Quantum Max Cut on a graph with 10 vertices and 14 edges

On 10 qubits, hᵢⱼ = (1 − SWAPᵢⱼ)/2 projects on a singlet. Bound the top eigenvalue λ of Σ hᵢⱼ over the 14 edges 1–2, 1–9, 2–3, 2–10, 3–4, 4–5, 4–7, 5–6, 6–7, 6–8, 6–10, 7–8, 8–9, 9–10.

Bounds are rounded outwards (lower ones down, upper ones up). Percentages come from the printed bounds, and the share of λ that the matching achieves is rounded down.

Any state's score bounds λ from below. A maximum cut, {1,3,5,7,8,10} | {2,4,6,9}, misses 7–8, and scores 13/2 as a product state. Singlets on the matching 1–9, 2–10, 3–4, 5–6, 7–8 leave 1/4 on the other edges, and score 5 + 9/4 = 7.25.

From above, a star of d edges has Σh ≤ (d+1)/2, so the positive parts of 2⟨h⟩ − 1 form a fractional matching. Its dual, yᵢ + yⱼ ≥ 1 with y = 1/2 on every vertex, gives λ ≤ (14 + 5)/2 = 9.5.

Squares of Hermitian operators are nonnegative, and expand by h² = h and {hᵢⱼ, hᵢₖ} = (hᵢⱼ + hᵢₖ − hⱼₖ)/2.
  (2 − (h₁,₂ + h₂,₃ + h₂,₁₀))² = 4 − 2(h₁,₂ + h₂,₃ + h₂,₁₀) − 0.5(h₁,₃ + h₁,₁₀ + h₃,₁₀), weight 3
  (2 − (h₃,₄ + h₄,₅ + h₄,₇))² = 4 − 2(h₃,₄ + h₄,₅ + h₄,₇) − 0.5(h₃,₅ + h₃,₇ + h₅,₇), weight 3
  (3 − 2(h₅,₆ + h₆,₁₀))² = 9 − 6(h₅,₆ + h₆,₁₀) − 2h₅,₁₀, weight 1
  (2 − (h₁,₉ + h₈,₉ + h₉,₁₀))² = 4 − 2(h₁,₉ + h₈,₉ + h₉,₁₀) − 0.5(h₁,₈ + h₁,₁₀ + h₈,₁₀), weight 3
  (3 − 2(h₆,₇ + h₆,₈ + h₇,₈))² = 9 − 6(h₆,₇ + h₆,₈ + h₇,₈), weight 1
The weighted sum is ≥ 0, with constant 3×4 + 3×4 + 9 + 3×4 + 9 = 54. Dropping non-edges, each coefficient of −h should reach 6:
  1–2: 3×2 = 6
  1–9: 3×2 = 6
  2–3: 3×2 = 6
  2–10: 3×2 = 6
  3–4: 3×2 = 6
  4–5: 3×2 = 6
  4–7: 3×2 = 6
  5–6: 6
  6–7: 6
  6–8: 6
  6–10: 6
  7–8: 6
  8–9: 3×2 = 6
  9–10: 3×2 = 6
So λ ≤ 54/6 = 9.

Diagonalization certifies 8.3560 ≤ λ ≤ 8.3561. Measured from the lower end, the stars are 14% off and these squares 7.7%. At level k of a hierarchy, a semidefinite program finds the best sum of squares of degree-k polynomials in Paulis or swaps:
  Pauli level 1 (45 moments): λ ≤ 12.5832, 51% off
  swap level 1 (675 moments, 0.2 s): λ ≤ 8.6020, 2.9% off
  Pauli level 2 (675 moments, 0.4 s): λ ≤ 8.4714, 1.4% off
  swap level 1 plus products of two edges (2229 moments, 6 s): λ ≤ 8.3596, 0.043% off

Uncertified ⟨h⟩ at swap level 1 (in brackets, the top eigenstate): 0.66 (0.68) on 1–2, 0.70 (0.63) on 1–9, 0.65 (0.64) on 2–3, 0.63 (0.62) on 2–10, 0.68 (0.59) on 3–4, 0.65 (0.64) on 4–5, 0.59 (0.73) on 4–7, 0.73 (0.64) on 5–6, 0.40 (0.59) on 6–7, 0.36 (0.57) on 6–8, 0.64 (0.57) on 6–10, 0.68 (0.12) on 7–8, 0.61 (0.72) on 8–9, 0.62 (0.61) on 9–10. The relaxation puts 4.004 on the 10 pairs within {4…8}, where a total spin ≥ 1/2 allows (5 − 1)(5 + 3)/8 = 4. That constraint alone gains almost nothing.

Total spin 5 scores 0. For each lower total spin S, the top eigenvalue, and its bound from swap level 1 with ⟨hS²⟩ = S(S+1)⟨h⟩ imposed:
  S = 4, irrep [9,1], dimension 10 − 1 = 9: 2.884; bound 2.887
  S = 3, irrep [8,2], dimension 45 − 10 = 35: 5.222; bound 5.429
  S = 2, irrep [7,3], dimension 120 − 45 = 75: 7.085; bound 7.319
  S = 1, irrep [6,4], dimension 210 − 120 = 90: 8.356; bound 8.476
  S = 0, irrep [5,5], dimension 252 − 210 = 42: 8.339; bound 8.455
Only S = 0 and 1 have bounds reaching λ.

By the printed squares alone, the matching achieves 7.25/9 ≥ 80.5% of λ.